Six-state clock model on the honeycomb lattice, with J₁, J₂ and J₄

The infinite honeycomb lattice consists of the integer points (x, y) with x − y not divisible by 3, with metric R² = x² + xy + y². Each site has an angle φ that is a multiple of 60°, and H = Σ 2J cos(φᵢ − φⱼ), counting each pair once, with couplings labelled by symmetry class.

class | R² | example | pairs per site
1 | 1 | (1,0) to (0,1) | 3/2
2 | 3 | (2,0) to (0,1) | 3
4 | 7 | (−2,0) to (0,1) | 3

Bound the ground-state energy per site, E₀, for (J₁, J₂, J₄) = (4, 2, −1) and (5, 1, 1).

With spatial averages C = ⟨2cos(φᵢ − φⱼ)⟩, the energy per site is E = (3/2)J₁C₁ + 3J₂C₂ + 3J₄C₄. An inequality that holds in every state of a small cluster can be averaged over all the cluster's symmetry images. That makes it a linear constraint on these moments in any configuration, periodic or not. Below, a, b, c, … are the values on a cluster's sites, in order, and brackets give the classes of their pairs. Each step adds a constraint that the last optimum violates, and minimizes E again. The steps were picked from a wider search, with the final certificate known.

For (4, 2, −1), E = 6C₁ + 6C₂ − 3C₄. Term by term, E ≥ −30 at the moments (C₁, C₂, C₄) = (−2, −2, 2).
On the triangle a (1,0), b (2,0), c (0,1) [ab, ac in class 1; bc in 2], with [ab] for 2cos(a − b), 3[ab] + 3[ac] + 2[bc] ≥ −8 in all 6³ states, so L₁ = 4 + 3C₁ + C₂ ≥ 0. It was −4 at the last optimum; now linear programming gives E ≥ −22 at (−2/3, −2, 2).
On the triangle a (1,0), b (3,1), c (0,2) [ac in 2; ab, bc in 4], −3[ab] + 2[ac] − 3[bc] ≥ −8 in all 6³ states, so L₂ = 4 + C₂ − 3C₄ ≥ 0. It was −4; now E ≥ −18 at (−2/3, −2, 2/3).
On (2,0), (0,1), (1,2) [all pairs in class 2], [ab] + [ac] + [bc] ≥ −3 in all 6³ states, so L₃ = 1 + C₂ ≥ 0. It was −1; now E ≥ −15 at (−1, −1, 1).
On the centred triangle a (1,−1), b (1,0), c (2,0), d (0,1) [ab, bc, bd in 1; ac, ad, cd in 2], 3[ab] + 2[ac] + 2[ad] + 3[bc] + 3[bd] + 2[cd] ≥ −10 in all 6⁴ states, so L₄ = 10 + 9C₁ + 6C₂ ≥ 0. It was −5; now E ≥ −35/3 at (−4/9, −1, 1).
On a (0,−1), b (1,0), c (2,0), d (−1,1) [bc in 1; ab, ad, bd in 2; ac, cd in 4], [ab] − 2[ac] + 2[ad] − [bc] + [bd] − 2[cd] ≥ −6 in all 6⁴ states, so L₅ = 6 − C₁ + 4C₂ − 4C₄ ≥ 0. It was −14/9; now E ≥ −56/5 at (−34/45, −8/15, 52/45).
On a (1,−1), b (−2,0), c (−1,0), d (0,1), e (0,2), add these lines, whose means follow the arrows:
  −4([bc] + [de]) → −8C₁
  13([ac] + [ad]) + 8[cd] → 34C₂
  −10([ab] + [ae]) − 13([bd] + [ce]) → −46C₄
Over 6⁵ states the least sum is −64, so L₆ = 32 − 4C₁ + 17C₂ − 23C₄ ≥ 0. It was −28/45; now E ≥ −301/27 at (−64/81, −13/27, 95/81).
The certificate is E + 301/27 = (13/36)L₂ + (19/27)L₄ + (1/12)L₆, in which no term is negative. From above, a search of periodic cells suggests φ = 300° where 4x − y ≡ 1, 11 mod 12; φ = 180° for 8, 10; φ = 120° for 5, 7; otherwise φ = 0° (8-site cell). Per cell 2cos(φᵢ − φⱼ) sums to −8 over 12, −16 over 24 and 16 over 24 pairs, and the moments are (−2/3, −2/3, 2/3), so −301/27 ≤ E₀ ≤ −10. The gap, (13/36)·(4/3) + (1/12)·8 = 31/27, comes from L₂ = 4/3 and L₆ = 8. The search did not close it.
Relative to the ordering energy (a uniformly random configuration’s energy minus this one’s), 10, the gap went 200%, 120%, 80%, 50%, 17%, 12%, 11%, and dropping one constraint widens it to 17% (L₂), 43% (L₄) or 12% (L₆). The simpler choice of φ = 300° where x − y ≡ 1, 5 mod 9; φ = 180° for 4, 8; otherwise φ = 60° (6-site cell) has moments (−1, 0, 1), so the certificate's nonzero terms are L₂ = 1, L₄ = 1 and L₆ = 13, and it lies (13/36)·1 + (19/27)·1 + (1/12)·13 = 58/27 above the lower bound.

For (5, 1, 1), E = (15/2)C₁ + 3C₂ + 3C₄. With L₁ to L₆, E ≥ −47/3 at (−14/9, 2/3, −2).
On the sites of L₂, 3[ab] + 2[ac] + 3[bc] ≥ −8 in all 6³ states, so L₇ = 4 + C₂ + 3C₄ ≥ 0. It was −4/3; now E ≥ −15 at (−2, 2, −2).
The certificate is E + 15 = (5/2)L₁ + (1/2)L₇ + (3/2)(2 + C₄). Take φ = 300° where x − y ≡ 2 mod 3; otherwise φ = 120° (2-site cell). Per cell 2cos(φᵢ − φⱼ) sums to −6 over 3, 12 over 6 and −12 over 6 pairs, which matches the optimum, so E₀ = −15.
Relative to the ordering energy, 15, the gap went 4.4%, 0, and dropping one constraint reopens it to 8.9% (L₁) or 4.4% (L₇). For general couplings the multipliers are J₁/2 on L₁, (6J₂ − J₁)/2 on L₇ and (3J₁ − 18J₂ + 6J₄)/2 on (2 + C₄). Varying J₂ alone, the proof holds for 5/6 ≤ J₂ ≤ 7/6.

The searches whose results were kept took 0.1 s.